A one-dimensional complex A₂B with contact forces

The real line holds two bosons A of mass 2 and charge −1 and one particle B of mass 1 and charge 4. H = Σpᵢ²/2mᵢ + Σgᵢⱼδ(xᵢ − xⱼ) over three pairs (ħ = 1), with the charges' products g(AA) = 1 and g(AB) = −4. Is A₂B stable, and where is the bottom E of its spectrum?

Decimal bounds, including those on the margin of stability, are rounded outwards (lower ones down, upper ones up). Percentages come from the printed bounds.

A pair of reduced mass μ has the cusp exp(−κ|x|), with κ = −μg: κ(AA) = −1 × 1 = −1 and κ(AB) = 4 × 2/3 = 8/3. So AB is bound at −½ × 8/3 × 4 = −16/3.

Hall–Post: the internal kinetic energy is the sum of the pairs' relative ones with weights (mᵢ + mⱼ)/5, and each weight divides that pair's energy. Dropping the AA repulsion leaves E ≥ −2 × (16/3)/(3/5) = −160/9 ≥ −17.7778.

Barta: E is at least the least Hψ/ψ of any positive ψ. The product ψ of the three cusps cancels every δ, and decays in each gap at the rate a = Σκ of the pairs spanning it. With vᵢ = −∂ᵢ ln ψ/mᵢ, the two orderings up to reflection have
ordering | a | v | Hψ/ψ = −Σ½mv² | probability
AAB | 5/3, 16/3 | −5/6, −11/6, 16/3 | −25/36 − 121/36 − 128/9 = −329/18 | 5/13
ABA | 5/3, 5/3 | −5/6, 0, 5/6 | −25/36 − 25/36 = −25/18 | 8/13
The least value, in AAB, proves E ≥ −329/18 ≥ −18.2778. The probabilities go as 1/Πa, halved for ABA with no separate mirror image, and averaging gives E ≤ −205/26 ≤ −7.8846.

The v need not be a gradient. Squaring ∂ᵢ + mᵢvᵢ proves E ≥ −max Σ½mv² whenever the separation speeds of two neighbours, before and after their exchange, add up to at least −2g: −2 for AA and 8 for AB. The optimum rounds to this, with v reversed and negated in mirror images.
ordering | v | Σ½mv²
AAB | −0.53, −1.53, 4.12 | 11.109
ABA | −2.35, 0, 2.35 | 11.045
In AAB, for instance, AA has 2 × (−1) = −2 and AB has 5.65 + 2.35 = 8 with ABA. Hence E ≥ −11.109.

For an upper bound, let the rate in a gap depend freely on the two groups that it separates: a = 2.9 for A–AB and 4.7 for B–A₂.
ordering | probability | v | Σ½mv² | contacts Σga
AAB | 0.5524 | −1.45, −0.9, 4.7 | 13.96 | 2.9 − 18.8 = −15.9
ABA | 0.4476 | −1.45, 0, 1.45 | 4.205 | −11.6 − 11.6 = −23.2
The unrounded entries give E ≤ −9.5755, and sums of 3, 8 and 24 such functions, with identical particles told apart and then symmetrized, give −9.8838, −9.9584 and −9.9768 (0.82 s).

Against E ≤ −9.9768, relative gaps are 78% for Hall–Post, 83% for Barta and 11% for the unrounded v, whose bound is −11.0896 (8 ms). Dropping the AA repulsion lowers that to −12.223. Uncertified, the optimum's multipliers (and the trial state) give probability 0.696 (0.593) to AAB and 0.304 (0.407) to ABA, while ⟨δ⟩ is 0.74 (1.40) for AA and 2.86 (2.67) for AB.

Thresholds are −16/3 for A + AB and 0 for B + A₂. So A₂B is stable, by at least 4.6434 and at most 5.7563, against A + AB.